Weighted clusters for the spin-1/2 Heisenberg model on a five-coordinated tetragonal net, J = (1, 0.4, 0.8)

Spins 1/2 sit on an infinite five-coordinated tetragonal net. Its 3D cell has eight sites (A1 to A8), and A5(0,−1,0) is A5 shifted by (0,−1,0) cells. Each cell's 20 bonds form three symmetry classes:
class 1, J₁ = 1: A1–A5, A1–A5(0,−1,0), A2–A7, A2–A7(0,−1,0), A3–A4, A3–A4(−1,0,0), A6–A8, A6–A8(−1,0,0) (making chains)
class 2, J₂ = 0.4: A1–A3, A1–A6(0,0,1), A2–A3(1,0,1), A2–A6(0,−1,0), A4–A5(0,−1,−1), A4–A7, A5–A8(−1,0,0), A7–A8(0,0,1) (making chains)
class 3, J₃ = 0.8: A1–A2, A3–A6, A4–A8, A5–A7 (making dimers)
H = Σ J Sᵢ·Sⱼ counts each bond once, with ħ = 1. Bound the ground-state energy per site, e.

Bounds are rounded outwards (lower ones down, upper ones up). Unless stated otherwise, gaps and percentages come from the printed numbers.

Let c₁, c₂, c₃ be the means of ⟨S·S⟩ over each class. Then e = c₁ + 0.4 c₂ + 0.4 c₃. Adding angular momenta shows 2c₁ + c₃ ≥ −5/4 on a three-arm star (A1, A2, A5, A5(0,−1,0)), 2c₁ + 2c₂ ≥ −3/2 on a four-arm star (A1, A3, A5, A5(0,−1,0), A6(0,0,1)) and 2c₁ + c₂ + c₃ ≥ −3/2 on a four-arm star (A1, A2, A3, A5, A5(0,−1,0)). Multiplying by 0.2, 0.1 and 0.2 and summing gives e ≥ −0.7000.

Any state bounds e from above. These repeat a unit along the given cell vectors, perhaps with commuting or disjoint gates on top, so that interval arithmetic can evaluate them on the infinite lattice.
optimized unit | repeated by | e ≤
16 unentangled spins | (1,1,2) (1,0,0) (0,1,0) | −0.3692
16 spins with 40 commuting gates exp(−iθSᶻSᶻ), one a bond, in local axes | (1,1,2) (1,0,0) (0,1,0) | −0.4984
two 12-site clusters | (1,1,0) (1,0,1) (1,−1,−1) | −0.5065
two 12-site clusters joined by two 4-site gates | (1,1,0) (1,0,1) (1,−1,−1) | −0.5253

For Anderson's cluster bound, spread one cell's total couplings, 8 for c₁, 3.2 for c₂ and 3.2 for c₃, over the matching terms in a cluster, to make an operator W. Averaged over its symmetry copies, ⟨W⟩ = 8e in the ground state, so e ≥ λ/8 for its lowest eigenvalue λ. The weights can be tuned, and other terms added with weights that cancel over equivalent places, since neither changes that average. These are six of 47 clusters tried with tuned weights, each the best trade-off of bound and simplicity in its size range, except III, picked as a weaker contrast:
I, a pentagon with one of its 14 neighbours: A1, A2, A7, A4, A3, A6
II, A1 with four of its five neighbours and three further sites: A1, A2, A5(0,−1,0), A6(0,0,1), A5, A7, A8(0,0,1), A4(0,0,1)
III, a class-3 bond with four of its eight neighbours and two further sites: A1, A2, A7, A5(0,−1,0), A6(0,0,1), A3(1,0,1), A4(0,0,1), A8(0,0,1)
IV, a class-2 bond with six of its eight neighbours and three further sites: A1, A3, A5, A2, A4, A7, A6, A4(−1,0,0), A8(−1,0,0), A5(0,−1,0), A2(0,1,0)
V, a pentagon with eight of its 14 neighbours: A1, A3, A4, A7, A5, A2, A6, A8(−1,0,0), A2(0,1,0), A8, A4(−1,0,0), A1(0,1,0), A5(0,−1,0)
VI, a pentagon with nine of its 14 neighbours: A1, A3, A4, A7, A5, A2, A6, A8(−1,0,0), A2(0,1,0), A8, A4(−1,0,0), A1(0,1,0), A8(0,0,1), A5(0,−1,0)

The table has certified lower bounds on e, with the number of free weights in brackets. The gap is from a row's best bound to the best trial state's energy, relative to that energy's magnitude, 0.5253.
cluster | sites | bonds by class | equal weights | tuned weights | added pair terms | added four-site terms | gap | seconds
I | 6 | 2+2+2 | −0.8111 | −0.8038 (3) | −0.8022 (5) | none free | 53% | <0.1
II | 8 | 4+3+3 | −0.7486 | −0.6427 (7) | −0.6169 (15) | −0.6122 (64) | 17% | 0.4
III | 8 | 4+4+2 | −0.7940 | none free | none free | none free | 51% | <0.1
IV | 11 | 7+4+4 | −0.6272 | −0.6076 (12) | −0.5972 (34) | not run | 14% | 0.7
V | 13 | 9+4+6 | −0.6324 | −0.6002 (16) | −0.5899 (54) | not run | 12% | 6
VI | 14 | 9+5+6 | −0.6388 | −0.5995 (17) | −0.5836 (60) | not run | 11% | 15
On VI, tuned weights close 35% of the gap from −0.6388 and added pair terms 14%.

Number the sites of IV from 1 to 11. Each row's terms share its weight evenly.
for | terms | equal weight | mean in a ground state of that W | tuned weight
c₁ | 1–3 | 8/7 | −0.392 | 1.34
c₁ | 1–10 | 8/7 | −0.506 | 1.05
c₁ | 2–5 | 8/7 | −0.573 | 1.36
c₁ | 2–8 | 8/7 | −0.360 | 1.14
c₁ | 4–6 | 8/7 | −0.560 | 1.36
c₁ | 6–11 | 8/7 | −0.218 | 1.38
c₁ | 7–9 | 8/7 | −0.357 | 0.37
c₂ | 1–2 | 0.8 | −0.068 | 1.33
c₂ | 3–9 | 0.8 | −0.172 | 0.43
c₂ | 5–6 | 0.8 | −0.026 | 1.03
c₂ | 7–11 | 0.8 | −0.514 | 0.41
c₃ | 1–4 | 0.8 | −0.261 | 0.92
c₃ | 2–7 | 0.8 | −0.211 | 1.01
c₃ | 3–6 | 0.8 | −0.305 | 1.13
c₃ | 8–9 | 0.8 | −0.477 | 0.14
Equal weights let c₁ be −0.573 on 2–5 but −0.218 on the equivalent 6–11. Tuning gives these two terms the weights 1.36 and 1.38, and both means become −0.425 in a mixture of the tuned W's lowest states. For total Sᶻ = 1/2, 3/2, 5/2, 7/2, 9/2, W's lowest levels are −4.8612, −4.8593, −4.3853, −2.9028, 0.1122, and no other sector goes below the least of them. With these rounded weights, interval Cholesky factorization proves W ≥ −4.8612, so e ≥ −0.6077. The table's −0.6076 comes from a separate certificate, with the weights tuned to seven decimals.

That optimum still tells apart operators that the lattice makes equivalent. Added terms equalize the sets (a), (b) and (c) in turn, each the best of up to four tried, using nine of the 22 further free weights.
set | added terms | mean just before its turn | weight
(a) | S·S on 1–5 | 0.027 | −0.08
(a) | S·S on 1–9 | 0.024 | −0.17
(a) | S·S on 5–11 | 0.048 | 0.36
(a) | S·S on 9–11 | −0.035 | −0.11
(b) | S·S on 1–11 | −0.169 | 0.05
(b) | S·S on 5–9 | −0.297 | −0.35
(b) | S·S on 6–10 | −0.141 | 0.3
(c) | S·S on 1–6 | 0.170 | −0.42
(c) | S·S on 2–9 | 0.159 | −1.07
(c) | S·S on 3–11 | 0.189 | 0.57
(c) | S·S on 4–10 | 0.214 | 0.76
(c) | S·S on 5–7 | 0.184 | 0.16
The 15 earlier weights are now 1.35, 1.29, 1.29, 0.96, 1.42, 1.68, 0.01, 1.55, 0.27, 1.32, 0.06, 1.17, 0.7, 1.35, −0.02. With this rounding, W ≥ −4.7947, so e ≥ −0.5994, a gain of 0.0083. With unrounded weights, the three steps bring 20%, 17% and 63% of the gain. The table's −0.5972 comes from a separate certificate, with all 34 free weights tuned to seven decimals.

The best lower bound is the table's entry for VI with added pair terms, whose certificate isn't printed. So −0.5836 ≤ e ≤ −0.5253, which is 0.1561 to 0.2144 below the unentangled state's −0.3692. Diagonalizing 16 sites with periods (1,1,0) (1,0,1) (0,1,1) gives an uncertified −0.5709.
uncertified mean | optimum of cluster VI | best trial state | difference × coefficient in e
c₁ | −0.4174 | −0.3624 | 0.0550
c₂ | −0.0945 | 0.0000 | 0.0378
c₃ | −0.3209 | −0.4074 | −0.0346
The last column adds up to 0.0582, which differs from cluster VI's gap of 0.0583 owing to rounding.

Retuning cluster V, without added terms, at other values of J₂ gives these bounds, beside its uncertified means:
J₂ | e ≥ | c₁ | c₂ | c₃
−0.2 | −0.5780 | −0.43 | 0.06 | −0.34
0 | −0.5693 | −0.43 | 0.001 | −0.34
0.2 | −0.5793 | −0.43 | −0.08 | −0.34
0.6 | −0.6348 | −0.38 | −0.21 | −0.32
0.8 | −0.6940 | −0.22 | −0.54 | −0.08
1.2 | −0.9619 | −0.10 | −0.70 | −0.05
Used as a trial state at another J₂, the original ground state has energy e + (c₂)(J₂ − 0.4), which can't be below that row's bound. Since e ≤ −0.5253, J₂ = 0.8 gives c₂ ≥ (−0.6940 + 0.5253)/0.4 ≥ −0.422 and J₂ = −0.2 gives c₂ ≤ (−0.5780 + 0.5253)/(−0.6) ≤ 0.088.